Where Temple's bound loses for ¹Σ⁺, ³Σ⁺ and ³Π in Li₂H₂⁶⁺ (line, R = 1.25 bohr)

Two electrons move in the continuum around fixed nuclei: Li(1), H(1), Li(2) and H(2) lie on a line in that order, with spacing R, where R = 1.25. In atomic units Ĥ = h₁ + h₂ + 1/r₁₂, with h = −∇²/2 − 3/r_Li(1) − 1/r_H(1) − 3/r_Li(2) − 1/r_H(2). Energies omit the nuclear repulsion, 3·3/1.25 + 1/2.5 + 9/2.5 + 3/3.75 = 12. The point group is C∞v, of whose rotations about the z axis only multiples of 45° are used to sort the states. In each of the sectors ¹Σ⁺ (totally symmetric), ³Σ⁺ and ³Π (transforming like x), the levels are E₀ ≤ E₁ ≤ …, with each multiplet counted once. How is a trial function's residual spread over kinetic energy, and what does weighting it gain?

Bounds are rounded outwards (lower ones and ρ down, upper ones up), and gaps and percentages come from the printed numbers. Gaps, w and w·m are rounded up, and shares of ‖r‖² down.

Certified lower bounds on the levels of h include −7.328 (1σ), −6.824 (2σ), −4.562 (3σ), −3.585 (1π) and −3.027 (2π). Their sums bound the levels of Ĥ, as the repulsion is positive. Bazley's projection, 1/r₁₂ ≥ (Q r₁₂ Q)⁻¹ with Q spanned by the pairs of 32 orbitals, restores part of it:

sector | some low configurations without repulsion | Bazley's E₀ ≥ | Bazley's E₁ ≥
¹Σ⁺ | (1σ)² −14.656, 1σ 2σ −14.152, (2σ)² −13.648 | −13.744 | −13.102
³Σ⁺ | 1σ 2σ −14.152, 1σ 3σ −11.890, 2σ 3σ −11.386 | −13.733 | −11.195
³Π | 1σ 1π −10.913, 2σ 1π −10.409, 1σ 2π −10.355 | −10.291 | −9.936

For a normalized ψ of K symmetrized correlated Gaussians, λ = ⟨Ĥ⟩ is an upper bound and r = (Ĥ − λ)ψ is the residual. If λ < ρ ≤ E₁, then (Ĥ − E₀)(Ĥ − ρ) ≥ 0, which gives Temple's E₀ ≥ λ − ‖r‖²/(ρ − λ). Even with half its kinetic energy, h is certified to stay above −14.1. So with T the electrons' kinetic energy and any s > 0, Ĥ + c ≥ (T + s)/2 for c = 28.2 + s/2. Dividing the product by Ĥ + c discounts the residual's short wavelengths, and gives the weighted bound E₀ ≥ λ − μ(ρ + c)/(ρ − λ) for a certified μ ≥ 2⟨r|(T + s)⁻¹|r⟩. Both norms are rounded up far enough to cover the rounding of λ.

Both norms come from m(t) = ⟨r|exp(−tT)|r⟩, in which kinetic energies above about 1/t are damped: ‖r‖² = m(0), and μ must be at least 2∫exp(−st)m(t)dt over t > 0. That integrand is convex, so trapezoids overestimate it, and any μ ≥ Σ w·m will do. The weight w is exp(−st) times the lengths of the intervals beside t, with 2/s for the unbounded one. Each sector's first table has m for several bases, and that sum for the largest, all rounded up. Its second compares some smaller bases' gaps with their error, estimated by the height δ of their λ above the best one.

¹Σ⁺ has ρ = −13.102, s = 5 and c = 30.7:

t | m, K = 16 | m, K = 64 | m, K = 256 | w | w·m
0 | 14.4 | 3.60 | 0.544 | 1.00×10⁻⁶ | 5.44×10⁻⁷
1×10⁻⁶ | not computed | not computed | 0.0419 | 5.00×10⁻⁶ | 2.10×10⁻⁷
5×10⁻⁶ | not computed | not computed | 0.0147 | 1.90×10⁻⁵ | 2.80×10⁻⁷
2×10⁻⁵ | not computed | 0.499 | 0.00577 | 9.50×10⁻⁵ | 5.49×10⁻⁷
0.0001 | 5.06 | 0.154 | 0.00170 | 0.000480 | 8.16×10⁻⁷
0.0005 | 1.61 | 0.0537 | 0.000493 | 0.00190 | 9.37×10⁻⁷
0.002 | 0.580 | 0.0192 | 0.000171 | 0.00941 | 1.61×10⁻⁶
0.01 | 0.160 | 0.00481 | 4.41×10⁻⁵ | 0.0457 | 2.02×10⁻⁶
0.05 | 0.0366 | 0.000872 | 6.86×10⁻⁶ | 0.148 | 1.02×10⁻⁶
0.2 | 0.00526 | 0.000105 | 7.07×10⁻⁷ | 0.203 | 1.44×10⁻⁷

The sum is at most 8.13×10⁻⁶. With μ = 8.13×10⁻⁶ and λ = −13.722595 the gap is 8.13×10⁻⁶·17.598/0.620595 ≤ 0.000231, against Temple's 0.544/0.620595 ≤ 0.877. So E₀ ∈ [−13.722826, −13.722595].

K | λ | δ | ‖r‖² | μ | Temple gap/δ | weighted gap/δ
4 | −13.499 | 0.224 | 39.7 | 0.389 | 446 | 77
8 | −13.667 | 0.0556 | 22.7 | 0.0845 | 723 | 47
16 | −13.708 | 0.0146 | 14.4 | 0.0263 | 1628 | 52

³Σ⁺ has ρ = −11.195, s = 5 and c = 30.7:

t | m, K = 16 | m, K = 64 | m, K = 256 | w | w·m
0 | 13.8 | 3.12 | 0.488 | 1.00×10⁻⁶ | 4.88×10⁻⁷
1×10⁻⁶ | not computed | not computed | 0.0239 | 5.00×10⁻⁶ | 1.20×10⁻⁷
5×10⁻⁶ | not computed | not computed | 0.00672 | 1.90×10⁻⁵ | 1.28×10⁻⁷
2×10⁻⁵ | not computed | 0.347 | 0.00246 | 9.50×10⁻⁵ | 2.34×10⁻⁷
0.0001 | 4.59 | 0.102 | 0.000796 | 0.000480 | 3.83×10⁻⁷
0.0005 | 1.38 | 0.0298 | 0.000253 | 0.00190 | 4.81×10⁻⁷
0.002 | 0.439 | 0.00931 | 9.08×10⁻⁵ | 0.00941 | 8.55×10⁻⁷
0.01 | 0.118 | 0.00219 | 2.26×10⁻⁵ | 0.0457 | 1.04×10⁻⁶
0.05 | 0.0248 | 0.000398 | 3.18×10⁻⁶ | 0.148 | 4.71×10⁻⁷
0.2 | 0.00363 | 4.81×10⁻⁵ | 3.35×10⁻⁷ | 0.203 | 6.81×10⁻⁸

The sum is at most 4.27×10⁻⁶. With μ = 4.27×10⁻⁶ and λ = −13.7129721 the gap is 4.27×10⁻⁶·19.505/2.5179721 ≤ 0.0000331, against Temple's 0.488/2.5179721 ≤ 0.194. So E₀ ∈ [−13.7130052, −13.7129721].

K | λ | δ | ‖r‖² | μ | Temple gap/δ | weighted gap/δ
2 | −12.886 | 0.827 | 46.5 | 1.25 | 33 | 17
4 | −13.498 | 0.215 | 39.8 | 0.387 | 80 | 15
8 | −13.664 | 0.0490 | 22.5 | 0.0819 | 186 | 13
32 | −13.7114 | 0.00157 | 6.98 | 0.00353 | 1767 | 17
64 | −13.71280 | 0.000172 | 3.12 | 0.000458 | 7205 | 21

³Π has ρ = −9.936, s = 10 and c = 33.2 (its Gaussians also reach ³Φ, which Bazley's bound puts above −8.868):

t | m, K = 16 | m, K = 64 | m, K = 256 | w | w·m
0 | 7.65 | 1.99 | 0.505 | 5.00×10⁻⁶ | 2.53×10⁻⁶
5×10⁻⁶ | not computed | not computed | 0.0530 | 2.00×10⁻⁵ | 1.06×10⁻⁶
2×10⁻⁵ | not computed | 0.405 | 0.0215 | 9.50×10⁻⁵ | 2.05×10⁻⁶
0.0001 | 2.95 | 0.161 | 0.00774 | 0.000480 | 3.72×10⁻⁶
0.0005 | 1.02 | 0.0607 | 0.00299 | 0.00190 | 5.69×10⁻⁶
0.002 | 0.398 | 0.0263 | 0.00129 | 0.00932 | 1.21×10⁻⁵
0.01 | 0.159 | 0.00816 | 0.000418 | 0.0435 | 1.82×10⁻⁵
0.05 | 0.0445 | 0.00170 | 8.42×10⁻⁵ | 0.116 | 9.77×10⁻⁶
0.2 | 0.00787 | 0.000257 | 1.02×10⁻⁵ | 0.0474 | 4.84×10⁻⁷

The sum is at most 5.57×10⁻⁵. With μ = 5.57×10⁻⁵ and λ = −10.27262 the gap is 5.57×10⁻⁵·23.264/0.33662 ≤ 0.00385, against Temple's 0.505/0.33662 ≤ 1.51. So E₀ ∈ [−10.27647, −10.27262].

K | λ | δ | ‖r‖² | μ | Temple gap/δ | weighted gap/δ
2 | −9.962 | 0.311 | 23.4 | 0.322 | 2894 | 926
4 | −10.129 | 0.144 | 16.6 | 0.121 | 597 | 101
8 | −10.216 | 0.0566 | 10.4 | 0.0581 | 656 | 85
16 | −10.257 | 0.0156 | 7.65 | 0.0203 | 1528 | 94

At most 2.72 m(t) of ‖r‖² can lie at kinetic energies T < 1/t, so the rest lies higher. That share is shown for the largest basis, using a lower bound on its ‖r‖². The table also gives the factors by which the error and the two norms fall as K grows, and the enclosure's width relative to the ionization energy (the ion's ground energy, from a separate trial function, less this level's upper bound: −7.321 + 13.722 = 6.401 for ¹Σ⁺, −7.321 + 13.712 = 6.391 for ³Σ⁺, −7.321 + 10.272 = 2.951 for ³Π).

sector | share of ‖r‖² | K | δ falls by | μ by | ‖r‖² by | width | seconds for the largest basis
¹Σ⁺ | 1 − 2.72·0.0419/0.543 ≥ 79% at T > 1000000 | 4 → 16 | 15 | 15 | 2.8 | 0.0036% | 58
³Σ⁺ | 1 − 2.72·0.0239/0.487 ≥ 86% at T > 1000000 | 8 → 64 | 285 | 179 | 7.2 | 0.00052% | 60
³Π | 1 − 2.72·0.0530/0.503 ≥ 71% at T > 200000 | 4 → 16 | 9.2 | 6.0 | 2.2 | 0.13% | 96